# A lower bound for every wave function made of electron pairs in fixed orbitals: 8 electrons in 7 orbitals of the molecule N=[SiH]N with its H4–N1–Si–N3 dihedral at 180°

The molecule H₄N₂Si (SMILES N=[SiH]N, with its heavy atoms numbered from the left), turned about its N1–Si bond so that the dihedral H4–N1–Si–N3 is 180° (from 171°). Bond lengths in Å: N1–Si 1.61; Si–N3 1.71. We keep 8 electrons in 7 localized RHF/cc-pVDZ orbitals, and freeze the other 24. Filled in the mean field: 1 = σ(Si–N3), 2 = σ(N1–Si), 3 = p(N3), 4 = π(N1–Si). Empty: 5 = π*(N1–Si), 6 = σ*(Si–N3), 7 = σ*(N1–Si). Only h_pp and the Coulomb and exchange integrals are kept, as no others matter below.

H = Σ h_pq E_pq + ½ Σ (pq|rs) (E_pq E_rs − δ_qr E_ps), where E_pq = a†_p↑ a_q↑ + a†_p↓ a_q↓. It is defined by these rounded integrals, in units of 10 millihartree, with h_pq = h_qp and (pq|rs) = (qp|rs) = (rs|pq). Any others are zero.
h11 = −358, h22 = −345, h33 = −293, h44 = −271, h55 = −237, h66 = −242, h77 = −238
(11|11) = 73, (11|22) = 27, (11|33) = 55, (11|44) = 24, (11|55) = 32, (11|66) = 49, (11|77) = 31, (22|22) = 71, (22|33) = 22, (22|44) = 52, (22|55) = 39, (22|66) = 33, (22|77) = 55, (33|33) = 61, (33|44) = 20, (33|55) = 28, (33|66) = 39, (33|77) = 25, (44|44) = 50, (44|55) = 36, (44|66) = 29, (44|77) = 44, (55|55) = 36, (55|66) = 33, (55|77) = 37, (66|66) = 41, (66|77) = 34, (77|77) = 47
(13|13) = 6, (15|15) = 1, (16|16) = 10, (17|17) = 1, (24|24) = 7, (25|25) = 2, (26|26) = 1, (27|27) = 12, (35|35) = 4, (36|36) = 2, (45|45) = 9, (46|46) = 1, (47|47) = 3, (56|56) = 2, (57|57) = 3, (67|67) = 3

Proved bounds are rounded outwards, the gaps between them come from the printed numbers, and a number after “at most” is rounded up. Means, estimates and other approximate numbers below are rounded one at a time, so a list of them can miss its exact total in the last digit, and one that shows as zero may just be small.

Let E be the lowest energy of 8 electrons among states in which each of these orbitals is either empty or doubly occupied (seniority zero). They include perfect pairing, the antisymmetrized geminal power and pair coupled cluster in these orbitals, so a lower bound on E limits the expectation value of H in any of those wave functions.

## Pairs as hard-core bosons

Let b_p = a_p↓ a_p↑ and N_p = b_p†b_p, which is 0 or 1. The b of different orbitals commute, and b_p b_p† = 1 − N_p. On these states
H = Σ_p (2 h_pp + (pp|pp)) N_p + Σ_{p<q} (4 (pp|qq) − 2 K_pq) N_p N_q + Σ_{p<q} K_pq (b_p†b_q + b_q†b_p),
with K_pq = (pq|pq). Count departures from the mean-field state Φ by x_i = 1 − N_i for its filled orbitals and x_a = N_a for its empty ones. Then the first two sums are
D = −1505 + 231 x1 + 229 x2 + 149 x3 + 122 x4 + 70 x5 + 129 x6 + 159 x7 + 108 x1x2 + 208 x1x3 + 96 x1x4 − 126 x1x5 − 176 x1x6 − 122 x1x7 + 88 x2x3 + 194 x2x4 − 152 x2x5 − 130 x2x6 − 196 x2x7 + 80 x3x4 − 104 x3x5 − 152 x3x6 − 100 x3x7 − 126 x4x5 − 114 x4x6 − 170 x4x7 + 128 x5x6 + 142 x5x7 + 130 x6x7

## A trial state

Moving a pair from i to a raises D by some Δ. If that were the only excitation, it would have the amplitude −t, with t = K/(Δ/2 + √(Δ²/4 + K²)), and would lower the energy by K t. These are the main ones. Of the eleven excitations with a nonzero K, we keep only the ten with the largest t.

| i → a | K | Δ | t | K t |
| --- | --- | --- | --- | --- |
| 1 → 5 | 1 | 175 | 0.006 | 0.01 |
| 1 → 6 | 10 | 184 | 0.054 | 0.54 |
| 2 → 5 | 2 | 147 | 0.014 | 0.03 |
| 2 → 6 | 1 | 228 | 0.004 | 0.00 |
| 2 → 7 | 12 | 192 | 0.0623 | 0.75 |
| 3 → 5 | 4 | 115 | 0.035 | 0.14 |
| 3 → 6 | 2 | 126 | 0.016 | 0.03 |
| 4 → 5 | 9 | 66 | 0.134 | 1.21 |
| 4 → 6 | 1 | 137 | 0.007 | 0.01 |
| 4 → 7 | 3 | 111 | 0.027 | 0.08 |

Tuning the amplitudes numerically for the lowest energy gives
ψ = exp(−0.05 b6†b1 − 0.01 b5†b2 − 0.06 b7†b2 − 0.03 b5†b3 − 0.01 b6†b3 − 0.13 b5†b4 − 0.02 b7†b4) Φ.
Summing exactly over its 24 configurations gives ⟨x⟩ ≈ (0.002, 0.004, 0.001, 0.017, 0.018, 0.003, 0.004). D has the mean −1502.58 and the hops −5.10, both rounded up, so E ≤ −1507.68.

## A nearly linear bound on D

The squares will need a positive multiple of each x, so first get rid of most of D's products. They are large, but they are nearly those of the square of the total charge. With y_i = −x_i and y_a = x_a, the sum Σ y is zero, so we may subtract (Σ λ_p y_p)(Σ y). That takes λ_p + λ_q from the coefficient of each y_p y_q, and λ_p from that of x_p, as x² = x. If every y_p y_q had the same coefficient, taking each λ to be half of it would remove them all. In general we tune the λ numerically for the best final bound, together with the bounds on the products that remain. That tuning allows the square of any combination of the b, or of the b†, and not only the simpler squares in the next section. Tuning the λ, with general squares and nothing rounded, reaches a lower bound of about −1508.32 (computed, not proved). With
λ = (43, 75, 21, 59, 73, 55, 79),
D = −1505 + 188 x1 + 154 x2 + 128 x3 + 63 x4 − 3 x5 + 74 x6 + 80 x7 − 10 x1x2 + 144 x1x3 − 6 x1x4 − 10 x1x5 − 78 x1x6 − 8 x2x3 + 60 x2x4 − 4 x2x5 − 42 x2x7 − 10 x3x5 − 76 x3x6 + 6 x4x5 − 32 x4x7 − 10 x5x7 − 4 x6x7
Keep each positive product k_ia x_i x_a whose filled and empty orbitals are joined by a hop, and drop the other positive products. Bound each negative one by its own x, using x_p (1 − x_q) ≥ 0:
−10 x1x2 ≥ −10 x1, −6 x1x4 ≥ −6 x1, −10 x1x5 ≥ −10 x1, −78 x1x6 ≥ −78 x1, −8 x2x3 ≥ −8 x3, −4 x2x5 ≥ −4 x2, −42 x2x7 ≥ −42 x2, −10 x3x5 ≥ −10 x3, −76 x3x6 ≥ −53 x3 − 23 x6, −32 x4x7 ≥ −32 x7, −10 x5x7 ≥ −10 x7, −4 x6x7 ≥ −4 x6
That leaves
D ≥ −1505 + 84 x1 + 108 x2 + 57 x3 + 63 x4 − 3 x5 + 47 x6 + 38 x7 + 6 x4x5

## Squares that vanish to first order

To first order in its amplitudes, a state like ψ is annihilated by B_i = b_i† + Σ_a t_ia b_a† and by B_a = b_a + Σ_i t_ia b_i. Subtract Σ z_p B_p†B_p from H. Subtract the square of b_i†b_a + t_ia too, with the weight k_ia, which uses up a kept product and costs k_ia t_ia². That removes the hop between i and a exactly if t_ia = K_ia/(z_i + z_a + k_ia). The squares of the B also contain z_p x_p + r_p (1 − x_p), where r_p = Σ_q z_q t_pq², which we round up, and the r are what lowers the bound. A hop c between two filled or two empty orbitals becomes a square when |c| (x_p + x_q) is added, so that is taken from the x too. The z should be as large as all this allows. Subtracting μ Σ y trades the filled orbitals' coefficients against the empty ones'. The numerically tuned value μ = −6 leaves room for
z = (72.2, 95.3, 45, 50, 0.3, 48.8, 39.3)
B1 = b1† + (1/72.5) b5† + (10/121) b6† + (1/111.5) b7†
B2 = b2† + (2/95.6) b5† + (1/144.1) b6† + (12/134.6) b7†
B3 = b3† + (4/45.3) b5† + (2/93.8) b6†
B4 = b4† + (9/56.3) b5† + (1/98.8) b6† + (3/89.3) b7†
B5 = b5 + (1/72.5) b1 + (2/95.6) b2 + (4/45.3) b3 + (9/56.3) b4
B6 = b6 + (10/121) b1 + (1/144.1) b2 + (2/93.8) b3 + (1/98.8) b4
B7 = b7 + (1/111.5) b1 + (12/134.6) b2 + (3/89.3) b4

The squares' cross terms also change the hops between two filled or two empty orbitals, to c = K_pq − Σ_s z_s t_ps t_qs. The table below adds up their unrounded sizes for each orbital, and rounds up. The c are about
−0.06 for 1–2, 5.91 for 1–3, −0.05 for 1–4, −0.01 for 2–3, 6.88 for 2–4, −0.01 for 3–4, 1.74 for 5–6, 2.54 for 5–7, 2.87 for 6–7

| orbital | coefficient of x, with μ | z | r | sizes of its leftover hops | what is left |
| --- | --- | --- | --- | --- | --- |
| 1 | 78 | 72.2 | 0.337 | 6.03 | 0.107 |
| 2 | 102 | 95.3 | 0.315 | 6.95 | 0.065 |
| 3 | 51 | 45 | 0.025 | 5.94 | 0.085 |
| 4 | 57 | 50 | 0.058 | 6.95 | 0.108 |
| 5 | 3 | 0.3 | 1.685 | 4.29 | 0.095 |
| 6 | 53 | 48.8 | 0.524 | 4.61 | 0.114 |
| 7 | 44 | 39.3 | 0.82 | 5.42 | 0.1 |

No leftover is negative. The terms k t² add up to at most 0.154. Hence E ≥ −1505 − 0.337 − 0.315 − 0.025 − 0.058 − 1.685 − 0.524 − 0.82 − 0.154 = −1508.918.

The lower bound is at most 1.24 below the upper bound. Evaluating each nonnegative part in ψ shows where that slack lies.

| part | slack |
| --- | --- |
| the squares for the filled orbitals | 0.41 |
| the squares for the empty orbitals | 0.11 |
| the squares for the leftover hops | 0.33 |
| the squares of the b_i†b_a + t | 0.01 |
| the products that were dropped or bounded | 0.36 |
| the leftover terms in x, and rounding | 0.01 |
| rounding of the total and of the rows above | 0.01 |

## Putting the other hops to work

A hop K between two filled or two empty orbitals was paid for by the plain square of b_p + b_q or its adjoint, which doesn't vanish on ψ. Use the square of B_p + B_q instead. It pays for part of the main hops as well, and should win back up to about K Σ_s (t_ps + t_qs)².

| hop | K | estimated gain |
| --- | --- | --- |
| 1–3 | 6 | 0.13 |
| 2–4 | 7 | 0.34 |
| 5–6 | 2 | 0.10 |
| 5–7 | 3 | 0.17 |
| 6–7 | 3 | 0.06 |

Do this for 1–3, 2–4, 5–6, 5–7 and 6–7. So subtract Σ Z_pq B_p†B_q, where the matrix Z has z on its diagonal and these K off it, and is positive definite. The amplitudes must now solve Σ_j Z_ij t_ja + Σ_b t_ib Z_ba + k_ia t_ia = K_ia, and r_p = Σ t_pq Z_qs t_sp. With μ = −30, take
z = (54.1, 78.1, 26.7, 32.9, 27.3, 77.1, 68.2)
B1 = b1† + 0.0048 b5† + 0.0754 b6† + 0.0064 b7†
B2 = b2† + 0.0077 b5† + 0.0045 b6† + 0.0808 b7†
B3 = b3† + 0.0732 b5† + 0.0136 b6† − 0.0031 b7†
B4 = b4† + 0.1341 b5† + 0.0058 b6† + 0.0199 b7†
B5 = b5 + 0.0048 b1 + 0.0077 b2 + 0.0732 b3 + 0.1341 b4
B6 = b6 + 0.0754 b1 + 0.0045 b2 + 0.0136 b3 + 0.0058 b4
B7 = b7 + 0.0064 b1 + 0.0808 b2 − 0.0031 b3 + 0.0199 b4

The squares' cross terms also change the hops between two filled or two empty orbitals, to c = K_pq − Z_pq − Σ t_ps Z_su t_uq. The table below adds up their unrounded sizes for each orbital, and rounds up. The c are about
−0.08 for 1–2, −0.10 for 1–3, −0.09 for 1–4, −0.02 for 2–3, −0.18 for 2–4, −0.28 for 3–4, −0.11 for 5–6, −0.21 for 5–7, −0.06 for 6–7

| orbital | coefficient of x, with μ | z | r | sizes of its leftover hops | what is left |
| --- | --- | --- | --- | --- | --- |
| 1 | 54 | 54.1 | 0.447 | 0.28 | 0.067 |
| 2 | 78 | 78.1 | 0.455 | 0.29 | 0.065 |
| 3 | 27 | 26.7 | 0.164 | 0.41 | 0.054 |
| 4 | 33 | 32.9 | 0.541 | 0.55 | 0.091 |
| 5 | 27 | 27.3 | 0.76 | 0.33 | 0.13 |
| 6 | 77 | 77.1 | 0.328 | 0.18 | 0.048 |
| 7 | 68 | 68.2 | 0.548 | 0.28 | 0.068 |

No leftover is negative. Rounding the amplitudes leaves hops between filled and empty orbitals whose sizes add up to at most 0.03. The terms k t² add up to at most 0.108. Hence E ≥ −1505 − 0.447 − 0.455 − 0.164 − 0.541 − 0.76 − 0.328 − 0.548 − 0.03 − 0.108 = −1508.381.

The lower bound is at most 0.71 below the upper bound. Evaluating each nonnegative part in ψ shows where that slack lies.

| part | slack |
| --- | --- |
| the squares for the filled orbitals | 0.13 |
| the squares for the empty orbitals | 0.15 |
| the squares for the leftover hops | 0.01 |
| the squares of the b_i†b_a + t | 0.00 |
| the products that were dropped or bounded | 0.36 |
| the leftover terms in x, and rounding | 0.04 |
| rounding of the total and of the rows above | 0.02 |

## Testing a natural-orbital functional

Piris's functional PNOF7 prescribes the means of x_p x_q and b_p†b_q directly, without a wave function. Pair the orbitals as 1–6, 2–7 and 4–5, and let φ_p = √(⟨x_p⟩(1 − ⟨x_p⟩)). The two orbitals of a pair are excited together, with ⟨b_i†b_a⟩ = −φ_i. Orbitals of different pairs are excited independently, and yet have ⟨b_p†b_q⟩ = −φ_p φ_q. With ⟨x⟩ = 0.004, 0.006 and 0.023 for the pairs, which is near its minimum, and 0 for any other orbital, its energy is about −1507.88. That is above the proved bound, so this test doesn't rule these means out.

## Result

So, rounding outwards, −1508.39 ≤ E ≤ −1507.68 is proved for this Hamiltonian. The window is 0.71 wide (about 7.1 millihartree), against the 2.68 by which the upper bound lies below the mean-field determinant. Diagonalizing in floating point gives E ≈ −1507.71, which isn't part of the proof.

# The same method for 8 electrons in 7 orbitals of the molecule N=[SiH]N with its H4–N1–Si–N3 dihedral at 135°

The molecule H₄N₂Si (SMILES N=[SiH]N, with its heavy atoms numbered from the left), turned about its N1–Si bond so that the dihedral H4–N1–Si–N3 is 135° (from 171°). Bond lengths in Å: N1–Si 1.61; Si–N3 1.71. We keep 8 electrons in 7 localized RHF/cc-pVDZ orbitals, and freeze the other 24. Filled in the mean field: 1 = σ(Si–N3), 2 = σ(N1–Si), 3 = p(N3), 4 = π(N1–Si). Empty: 5 = π*(N1–Si), 6 = σ*(Si–N3), 7 = σ*(N1–Si). Only h_pp and the Coulomb and exchange integrals are kept, as no others matter below.

H = Σ h_pq E_pq + ½ Σ (pq|rs) (E_pq E_rs − δ_qr E_ps), where E_pq = a†_p↑ a_q↑ + a†_p↓ a_q↓. It is defined by these rounded integrals, in units of 10 millihartree, with h_pq = h_qp and (pq|rs) = (qp|rs) = (rs|pq). Any others are zero.
h11 = −356, h22 = −344, h33 = −293, h44 = −273, h55 = −236, h66 = −240, h77 = −239
(11|11) = 73, (11|22) = 27, (11|33) = 55, (11|44) = 24, (11|55) = 33, (11|66) = 48, (11|77) = 31, (22|22) = 70, (22|33) = 22, (22|44) = 52, (22|55) = 37, (22|66) = 34, (22|77) = 54, (33|33) = 61, (33|44) = 20, (33|55) = 29, (33|66) = 38, (33|77) = 25, (44|44) = 52, (44|55) = 34, (44|66) = 30, (44|77) = 44, (55|55) = 35, (55|66) = 33, (55|77) = 36, (66|66) = 40, (66|77) = 34, (77|77) = 48
(13|13) = 6, (15|15) = 1, (16|16) = 9, (17|17) = 1, (24|24) = 7, (25|25) = 2, (26|26) = 1, (27|27) = 12, (35|35) = 4, (36|36) = 2, (45|45) = 7, (46|46) = 2, (47|47) = 3, (56|56) = 2, (57|57) = 3, (67|67) = 3

Let E be the lowest energy of 8 electrons among states in which each of these orbitals is either empty or doubly occupied (seniority zero).

## Pairs as hard-core bosons

On these states
H = Σ_p (2 h_pp + (pp|pp)) N_p + Σ_{p<q} (4 (pp|qq) − 2 K_pq) N_p N_q + Σ_{p<q} K_pq (b_p†b_q + b_q†b_p),
with K_pq = (pq|pq). Count departures from the mean-field state Φ by x_i = 1 − N_i for its filled orbitals and x_a = N_a for its empty ones. Then the first two sums are
D = −1502 + 227 x1 + 228 x2 + 149 x3 + 124 x4 + 67 x5 + 132 x6 + 154 x7 + 108 x1x2 + 208 x1x3 + 96 x1x4 − 130 x1x5 − 174 x1x6 − 122 x1x7 + 88 x2x3 + 194 x2x4 − 144 x2x5 − 134 x2x6 − 192 x2x7 + 80 x3x4 − 108 x3x5 − 148 x3x6 − 100 x3x7 − 122 x4x5 − 116 x4x6 − 170 x4x7 + 128 x5x6 + 138 x5x7 + 130 x6x7

## A trial state

Of the eleven excitations with a nonzero K, we keep only the ten with the largest t.

| i → a | K | Δ | t | K t |
| --- | --- | --- | --- | --- |
| 1 → 5 | 1 | 164 | 0.006 | 0.01 |
| 1 → 6 | 9 | 185 | 0.049 | 0.44 |
| 2 → 5 | 2 | 151 | 0.013 | 0.03 |
| 2 → 6 | 1 | 226 | 0.004 | 0.00 |
| 2 → 7 | 12 | 190 | 0.0629 | 0.75 |
| 3 → 5 | 4 | 108 | 0.037 | 0.15 |
| 3 → 6 | 2 | 133 | 0.015 | 0.03 |
| 4 → 5 | 7 | 69 | 0.100 | 0.70 |
| 4 → 6 | 2 | 140 | 0.014 | 0.03 |
| 4 → 7 | 3 | 108 | 0.028 | 0.08 |

Tuning the amplitudes numerically for the lowest energy gives
ψ = exp(−0.05 b6†b1 − 0.01 b5†b2 − 0.06 b7†b2 − 0.04 b5†b3 − 0.01 b6†b3 − 0.1 b5†b4 − 0.01 b6†b4 − 0.02 b7†b4) Φ.
Summing exactly over its 27 configurations gives ⟨x⟩ ≈ (0.002, 0.004, 0.002, 0.010, 0.012, 0.003, 0.004). D has the mean −1499.919 and the hops −4.211, both rounded up, so E ≤ −1504.13.

## A nearly linear bound on D

With y_i = −x_i and y_a = x_a, the sum Σ y is zero, so we may subtract (Σ λ_p y_p)(Σ y). Tuning the λ, with general squares and nothing rounded, reaches a lower bound of about −1504.75 (computed, not proved). With
λ = (44, 75, 22, 58, 69, 59, 78),
D = −1502 + 183 x1 + 153 x2 + 127 x3 + 66 x4 − 2 x5 + 73 x6 + 76 x7 − 11 x1x2 + 142 x1x3 − 6 x1x4 − 17 x1x5 − 71 x1x6 − 9 x2x3 + 61 x2x4 − 39 x2x7 − 17 x3x5 − 67 x3x6 + 5 x4x5 + x4x6 − 34 x4x7 − 9 x5x7 − 7 x6x7
Keep each positive product k_ia x_i x_a whose filled and empty orbitals are joined by a hop, and drop the other positive products. Bound each negative one by its own x, using x_p (1 − x_q) ≥ 0:
−11 x1x2 ≥ −11 x1, −6 x1x4 ≥ −6 x1, −17 x1x5 ≥ −17 x1, −71 x1x6 ≥ −71 x1, −9 x2x3 ≥ −9 x3, −39 x2x7 ≥ −39 x2, −17 x3x5 ≥ −17 x3, −67 x3x6 ≥ −44 x3 − 23 x6, −34 x4x7 ≥ −34 x7, −9 x5x7 ≥ −9 x7, −7 x6x7 ≥ −7 x6
That leaves
D ≥ −1502 + 78 x1 + 114 x2 + 57 x3 + 66 x4 − 2 x5 + 43 x6 + 33 x7 + 5 x4x5 + x4x6

## Squares that vanish to first order

Subtract Σ z_p B_p†B_p from H. Subtract the square of b_i†b_a + t_ia too, with the weight k_ia, which uses up a kept product and costs k_ia t_ia². That removes the hop between i and a exactly if t_ia = K_ia/(z_i + z_a + k_ia). The numerically tuned value μ = −28 leaves room for
z = (44.3, 79.5, 23, 31.1, 22, 66.5, 56)
B1 = b1† + (1/66.3) b5† + (9/110.8) b6† + (1/100.3) b7†
B2 = b2† + (2/101.5) b5† + (1/146) b6† + (12/135.5) b7†
B3 = b3† + (4/45) b5† + (2/89.5) b6†
B4 = b4† + (7/58.1) b5† + (2/98.6) b6† + (3/87.1) b7†
B5 = b5 + (1/66.3) b1 + (2/101.5) b2 + (4/45) b3 + (7/58.1) b4
B6 = b6 + (9/110.8) b1 + (1/146) b2 + (2/89.5) b3 + (2/98.6) b4
B7 = b7 + (1/100.3) b1 + (12/135.5) b2 + (3/87.1) b4

The squares' cross terms also change the hops between two filled or two empty orbitals, to c = K_pq − Σ_s z_s t_ps t_qs. The table below adds up their unrounded sizes for each orbital, and rounds up. The c are about
−0.09 for 1–2, 5.85 for 1–3, −0.17 for 1–4, −0.05 for 2–3, 6.77 for 2–4, −0.27 for 3–4, 1.81 for 5–6, 2.73 for 5–7, 2.89 for 6–7

| orbital | coefficient of x, with μ | z | r | sizes of its leftover hops | what is left |
| --- | --- | --- | --- | --- | --- |
| 1 | 50 | 44.3 | 0.45 | 6.12 | 0.03 |
| 2 | 86 | 79.5 | 0.451 | 6.91 | 0.041 |
| 3 | 29 | 23 | 0.208 | 6.17 | 0.038 |
| 4 | 38 | 31.1 | 0.414 | 7.21 | 0.104 |
| 5 | 26 | 22 | 0.675 | 4.54 | 0.135 |
| 6 | 71 | 66.5 | 0.321 | 4.71 | 0.111 |
| 7 | 61 | 56 | 0.665 | 5.62 | 0.045 |

No leftover is negative. The terms k t² add up to at most 0.073. Hence E ≥ −1502 − 0.45 − 0.451 − 0.208 − 0.414 − 0.675 − 0.321 − 0.665 − 0.073 = −1505.257.

The lower bound is at most 1.13 below the upper bound.

| part | slack |
| --- | --- |
| the squares for the filled orbitals | 0.22 |
| the squares for the empty orbitals | 0.22 |
| the squares for the leftover hops | 0.27 |
| the squares of the b_i†b_a + t | 0.00 |
| the products that were dropped or bounded | 0.41 |
| the leftover terms in x, and rounding | 0.01 |

## Putting the other hops to work

A hop K between two filled or two empty orbitals was paid for by the plain square of b_p + b_q or its adjoint, which doesn't vanish on ψ. Use the square of B_p + B_q instead.

| hop | K | estimated gain |
| --- | --- | --- |
| 1–3 | 6 | 0.13 |
| 2–4 | 7 | 0.25 |
| 5–6 | 2 | 0.08 |
| 5–7 | 3 | 0.13 |
| 6–7 | 3 | 0.06 |

Do this for 1–3, 2–4, 5–6, 5–7 and 6–7. So subtract Σ Z_pq B_p†B_q, where the matrix Z has z on its diagonal and these K off it, and is positive definite. The amplitudes must now solve Σ_j Z_ij t_ja + Σ_b t_ib Z_ba + k_ia t_ia = K_ia, and r_p = Σ t_pq Z_qs t_sp. With μ = −29, take
z = (49, 85.1, 27.7, 36.7, 27.1, 72, 62.2)
B1 = b1† + 0.0053 b5† + 0.0734 b6† + 0.0071 b7†
B2 = b2† + 0.0094 b5† + 0.004 b6† + 0.0802 b7†
B3 = b3† + 0.0721 b5† + 0.0143 b6† − 0.0034 b7†
B4 = b4† + 0.0994 b5† + 0.0156 b6† + 0.0212 b7†
B5 = b5 + 0.0053 b1 + 0.0094 b2 + 0.0721 b3 + 0.0994 b4
B6 = b6 + 0.0734 b1 + 0.004 b2 + 0.0143 b3 + 0.0156 b4
B7 = b7 + 0.0071 b1 + 0.0802 b2 − 0.0034 b3 + 0.0212 b4

The squares' cross terms also change the hops between two filled or two empty orbitals, to c = K_pq − Z_pq − Σ t_ps Z_su t_uq. The table below adds up their unrounded sizes for each orbital, and rounds up. The c are about
−0.08 for 1–2, −0.10 for 1–3, −0.13 for 1–4, −0.03 for 2–3, −0.17 for 2–4, −0.22 for 3–4, −0.14 for 5–6, −0.20 for 5–7, −0.07 for 6–7

| orbital | coefficient of x, with μ | z | r | sizes of its leftover hops | what is left |
| --- | --- | --- | --- | --- | --- |
| 1 | 49 | 49 | 0.397 | 0.31 | 0.087 |
| 2 | 85 | 85.1 | 0.411 | 0.28 | 0.031 |
| 3 | 28 | 27.7 | 0.159 | 0.34 | 0.119 |
| 4 | 37 | 36.7 | 0.335 | 0.51 | 0.125 |
| 5 | 27 | 27.1 | 0.534 | 0.35 | 0.084 |
| 6 | 72 | 72 | 0.294 | 0.22 | 0.074 |
| 7 | 62 | 62.2 | 0.591 | 0.27 | 0.121 |

No leftover is negative. Rounding the amplitudes leaves hops between filled and empty orbitals whose sizes add up to at most 0.027. The terms k t² add up to at most 0.05. Hence E ≥ −1502 − 0.397 − 0.411 − 0.159 − 0.335 − 0.534 − 0.294 − 0.591 − 0.027 − 0.05 = −1504.798.

The lower bound is at most 0.67 below the upper bound.

| part | slack |
| --- | --- |
| the squares for the filled orbitals | 0.10 |
| the squares for the empty orbitals | 0.11 |
| the squares for the leftover hops | 0.01 |
| the squares of the b_i†b_a + t | 0.00 |
| the products that were dropped or bounded | 0.41 |
| the leftover terms in x, and rounding | 0.04 |

## Testing a natural-orbital functional

Piris's functional PNOF7 prescribes the means of x_p x_q and b_p†b_q directly, without a wave function. Pair the orbitals as 2–7 and 4–5, and let φ_p = √(⟨x_p⟩(1 − ⟨x_p⟩)). With ⟨x⟩ = 0.005 and 0.013 for the pairs, which is near its minimum, and 0 for any other orbital, its energy is about −1503.67. That is above the proved bound, so this test doesn't rule these means out. We paired only orbitals whose t in the first table is over 0.05, and more pairs could lower that energy.

## Result

So, rounding outwards, −1504.80 ≤ E ≤ −1504.13 is proved for this Hamiltonian. The window is 0.67 wide (about 6.7 millihartree), against the 2.13 by which the upper bound lies below the mean-field determinant. Diagonalizing in floating point gives E ≈ −1504.15, which isn't part of the proof.

# The same method for 8 electrons in 7 orbitals of the molecule N=[SiH]N with its H4–N1–Si–N3 dihedral at 92°

The molecule H₄N₂Si (SMILES N=[SiH]N, with its heavy atoms numbered from the left), turned about its N1–Si bond so that the dihedral H4–N1–Si–N3 is 92° (from 171°). Bond lengths in Å: N1–Si 1.61; Si–N3 1.71. We keep 8 electrons in 7 localized RHF/cc-pVDZ orbitals, and freeze the other 24. Filled in the mean field: 1 = σ(Si–N3), 2 = σ(N1–Si), 3 = p(N3), 4 = p(N1). Empty: 5 = π*(N1–Si), 6 = σ*(Si–N3), 7 = σ*(N1–Si). Only h_pp and the Coulomb and exchange integrals are kept, as no others matter below.

H = Σ h_pq E_pq + ½ Σ (pq|rs) (E_pq E_rs − δ_qr E_ps), where E_pq = a†_p↑ a_q↑ + a†_p↓ a_q↓. It is defined by these rounded integrals, in units of 10 millihartree, with h_pq = h_qp and (pq|rs) = (qp|rs) = (rs|pq). Any others are zero.
h11 = −357, h22 = −344, h33 = −293, h44 = −277, h55 = −237, h66 = −240, h77 = −240
(11|11) = 73, (11|22) = 27, (11|33) = 55, (11|44) = 23, (11|55) = 34, (11|66) = 48, (11|77) = 31, (22|22) = 69, (22|33) = 22, (22|44) = 53, (22|55) = 36, (22|66) = 34, (22|77) = 54, (33|33) = 60, (33|44) = 20, (33|55) = 30, (33|66) = 38, (33|77) = 25, (44|44) = 56, (44|55) = 31, (44|66) = 31, (44|77) = 45, (55|55) = 35, (55|66) = 33, (55|77) = 35, (66|66) = 40, (66|77) = 34, (77|77) = 48
(13|13) = 6, (15|15) = 1, (16|16) = 9, (17|17) = 1, (24|24) = 6, (25|25) = 2, (26|26) = 1, (27|27) = 12, (35|35) = 5, (36|36) = 2, (45|45) = 1, (46|46) = 4, (47|47) = 3, (56|56) = 2, (57|57) = 3, (67|67) = 3

Let E be the lowest energy of 8 electrons among states in which each of these orbitals is either empty or doubly occupied (seniority zero).

## Pairs as hard-core bosons

On these states
H = Σ_p (2 h_pp + (pp|pp)) N_p + Σ_{p<q} (4 (pp|qq) − 2 K_pq) N_p N_q + Σ_{p<q} K_pq (b_p†b_q + b_q†b_p),
with K_pq = (pq|pq). Count departures from the mean-field state Φ by x_i = 1 − N_i for its filled orbitals and x_a = N_a for its empty ones. Then the first two sums are
D = −1508 + 233 x1 + 223 x2 + 150 x3 + 126 x4 + 67 x5 + 132 x6 + 156 x7 + 108 x1x2 + 208 x1x3 + 92 x1x4 − 134 x1x5 − 174 x1x6 − 122 x1x7 + 88 x2x3 + 200 x2x4 − 140 x2x5 − 134 x2x6 − 192 x2x7 + 80 x3x4 − 110 x3x5 − 148 x3x6 − 100 x3x7 − 122 x4x5 − 116 x4x6 − 174 x4x7 + 128 x5x6 + 134 x5x7 + 130 x6x7

## A trial state

Of the eleven excitations with a nonzero K, we keep only the ten with the largest t.

| i → a | K | Δ | t | K t |
| --- | --- | --- | --- | --- |
| 1 → 5 | 1 | 166 | 0.006 | 0.01 |
| 1 → 6 | 9 | 191 | 0.047 | 0.42 |
| 2 → 5 | 2 | 150 | 0.013 | 0.03 |
| 2 → 6 | 1 | 221 | 0.0045 | 0.00 |
| 2 → 7 | 12 | 187 | 0.064 | 0.77 |
| 3 → 5 | 5 | 107 | 0.0466 | 0.23 |
| 3 → 6 | 2 | 134 | 0.015 | 0.03 |
| 4 → 5 | 1 | 71 | 0.014 | 0.01 |
| 4 → 6 | 4 | 142 | 0.028 | 0.11 |
| 4 → 7 | 3 | 108 | 0.028 | 0.08 |

Tuning the amplitudes numerically for the lowest energy gives
ψ = exp(−0.05 b6†b1 − 0.01 b5†b2 − 0.06 b7†b2 − 0.05 b5†b3 − 0.01 b6†b3 − 0.01 b5†b4 − 0.03 b6†b4 − 0.02 b7†b4) Φ.
Summing exactly over its 27 configurations gives ⟨x⟩ ≈ (0.002, 0.004, 0.003, 0.001, 0.003, 0.003, 0.004). D has the mean −1506.38 and the hops −3.25, both rounded up, so E ≤ −1509.63.

## A nearly linear bound on D

With y_i = −x_i and y_a = x_a, the sum Σ y is zero, so we may subtract (Σ λ_p y_p)(Σ y). Tuning the λ, with general squares and nothing rounded, reaches a lower bound of about −1510.23 (computed, not proved). With
λ = (49, 71, 27, 53, 69, 63, 73),
D = −1508 + 184 x1 + 152 x2 + 123 x3 + 73 x4 − 2 x5 + 69 x6 + 83 x7 − 12 x1x2 + 132 x1x3 − 10 x1x4 − 16 x1x5 − 62 x1x6 − 10 x2x3 + 76 x2x4 − 48 x2x7 − 14 x3x5 − 58 x3x6 − 48 x4x7 − 4 x5x6 − 8 x5x7 − 6 x6x7
Drop the positive products. Bound each negative one by its own x, using x_p (1 − x_q) ≥ 0:
−12 x1x2 ≥ −12 x1, −10 x1x4 ≥ −10 x1, −16 x1x5 ≥ −16 x1, −62 x1x6 ≥ −62 x1, −10 x2x3 ≥ −10 x2, −48 x2x7 ≥ −48 x2, −14 x3x5 ≥ −14 x3, −58 x3x6 ≥ −47 x3 − 11 x6, −48 x4x7 ≥ −48 x4, −4 x5x6 ≥ −4 x6, −8 x5x7 ≥ −8 x7, −6 x6x7 ≥ −6 x7
That leaves
D ≥ −1508 + 84 x1 + 94 x2 + 62 x3 + 25 x4 − 2 x5 + 54 x6 + 69 x7

## Squares that vanish to first order

Subtract Σ z_p B_p†B_p from H. That removes the hop between i and a exactly if t_ia = K_ia/(z_i + z_a). The numerically tuned value μ = −13 leaves room for
z = (65, 75.6, 43, 6.1, 6.8, 62.6, 76.7)
B1 = b1† + (1/71.8) b5† + (9/127.6) b6† + (1/141.7) b7†
B2 = b2† + (2/82.4) b5† + (1/138.2) b6† + (12/152.3) b7†
B3 = b3† + (5/49.8) b5† + (2/105.6) b6†
B4 = b4† + (1/12.9) b5† + (4/68.7) b6† + (3/82.8) b7†
B5 = b5 + (1/71.8) b1 + (2/82.4) b2 + (5/49.8) b3 + (1/12.9) b4
B6 = b6 + (9/127.6) b1 + (1/138.2) b2 + (2/105.6) b3 + (4/68.7) b4
B7 = b7 + (1/141.7) b1 + (12/152.3) b2 + (3/82.8) b4

The squares' cross terms also change the hops between two filled or two empty orbitals, to c = K_pq − Σ_s z_s t_ps t_qs. The table below adds up their unrounded sizes for each orbital, and rounds up. The c are about
−0.08 for 1–2, 5.91 for 1–3, −0.28 for 1–4, −0.03 for 2–3, 5.74 for 2–4, −0.12 for 3–4, 1.81 for 5–6, 2.83 for 5–7, 2.91 for 6–7

| orbital | coefficient of x, with μ | z | r | sizes of its leftover hops | what is left |
| --- | --- | --- | --- | --- | --- |
| 1 | 71 | 65 | 0.317 | 6.27 | 0.047 |
| 2 | 81 | 75.6 | 0.484 | 5.85 | 0.034 |
| 3 | 49 | 43 | 0.092 | 6.06 | 0.032 |
| 4 | 12 | 6.1 | 0.354 | 6.15 | 0.104 |
| 5 | 11 | 6.8 | 0.528 | 4.65 | 0.078 |
| 6 | 67 | 62.6 | 0.364 | 4.73 | 0.034 |
| 7 | 82 | 76.7 | 0.481 | 5.75 | 0.031 |

No leftover is negative. Hence E ≥ −1508 − 0.317 − 0.484 − 0.092 − 0.354 − 0.528 − 0.364 − 0.481 = −1510.62.

The lower bound is at most 0.99 below the upper bound.

| part | slack |
| --- | --- |
| the squares for the filled orbitals | 0.24 |
| the squares for the empty orbitals | 0.19 |
| the squares for the leftover hops | 0.14 |
| the products that were dropped or bounded | 0.41 |
| the leftover terms in x, and rounding | 0.00 |
| rounding of the total and of the rows above | 0.01 |

## Putting the other hops to work

A hop K between two filled or two empty orbitals was paid for by the plain square of b_p + b_q or its adjoint, which doesn't vanish on ψ. Use the square of B_p + B_q instead.

| hop | K | estimated gain |
| --- | --- | --- |
| 1–3 | 6 | 0.13 |
| 2–4 | 6 | 0.17 |
| 5–6 | 2 | 0.08 |
| 5–7 | 3 | 0.10 |
| 6–7 | 3 | 0.07 |

Do this for 1–3, 2–4, 5–6, 5–7 and 6–7. So subtract Σ Z_pq B_p†B_q, where the matrix Z has z on its diagonal and these K off it, and is positive definite. The amplitudes must now solve Σ_j Z_ij t_ja + Σ_b t_ib Z_ba = K_ia, and r_p = Σ t_pq Z_qs t_sp. With μ = −13, take
z = (70.8, 81.1, 48.8, 11.7, 11, 67.1, 82.2)
B1 = b1† + 0.0044 b5† + 0.0645 b6† + 0.0053 b7†
B2 = b2† + 0.0172 b5† + 0.0031 b6† + 0.0722 b7†
B3 = b3† + 0.0829 b5† + 0.0125 b6† − 0.0024 b7†
B4 = b4† + 0.0319 b5† + 0.0488 b6† + 0.0248 b7†
B5 = b5 + 0.0044 b1 + 0.0172 b2 + 0.0829 b3 + 0.0319 b4
B6 = b6 + 0.0645 b1 + 0.0031 b2 + 0.0125 b3 + 0.0488 b4
B7 = b7 + 0.0053 b1 + 0.0722 b2 − 0.0024 b3 + 0.0248 b4

The squares' cross terms also change the hops between two filled or two empty orbitals, to c = K_pq − Z_pq − Σ t_ps Z_su t_uq. The table below adds up their unrounded sizes for each orbital, and rounds up. The c are about
−0.06 for 1–2, −0.07 for 1–3, −0.23 for 1–4, −0.03 for 2–3, −0.18 for 2–4, −0.08 for 3–4, −0.13 for 5–6, −0.12 for 5–7, −0.08 for 6–7

| orbital | coefficient of x, with μ | z | r | sizes of its leftover hops | what is left |
| --- | --- | --- | --- | --- | --- |
| 1 | 71 | 70.8 | 0.286 | 0.37 | 0.116 |
| 2 | 81 | 81.1 | 0.442 | 0.28 | 0.062 |
| 3 | 49 | 48.8 | 0.09 | 0.18 | 0.11 |
| 4 | 12 | 11.7 | 0.24 | 0.5 | 0.04 |
| 5 | 11 | 11 | 0.384 | 0.26 | 0.124 |
| 6 | 67 | 67.1 | 0.343 | 0.21 | 0.033 |
| 7 | 82 | 82.2 | 0.454 | 0.2 | 0.054 |

No leftover is negative. Rounding the amplitudes leaves hops between filled and empty orbitals whose sizes add up to at most 0.034. Hence E ≥ −1508 − 0.286 − 0.442 − 0.09 − 0.24 − 0.384 − 0.343 − 0.454 − 0.034 = −1510.273.

The lower bound is at most 0.65 below the upper bound.

| part | slack |
| --- | --- |
| the squares for the filled orbitals | 0.10 |
| the squares for the empty orbitals | 0.08 |
| the squares for the leftover hops | 0.00 |
| the products that were dropped or bounded | 0.41 |
| the leftover terms in x, and rounding | 0.04 |
| rounding of the total and of the rows above | 0.02 |

## Result

So, rounding outwards, −1510.28 ≤ E ≤ −1509.63 is proved for this Hamiltonian. The window is 0.65 wide (about 6.5 millihartree), against the 1.63 by which the upper bound lies below the mean-field determinant. Diagonalizing in floating point gives E ≈ −1509.65, which isn't part of the proof.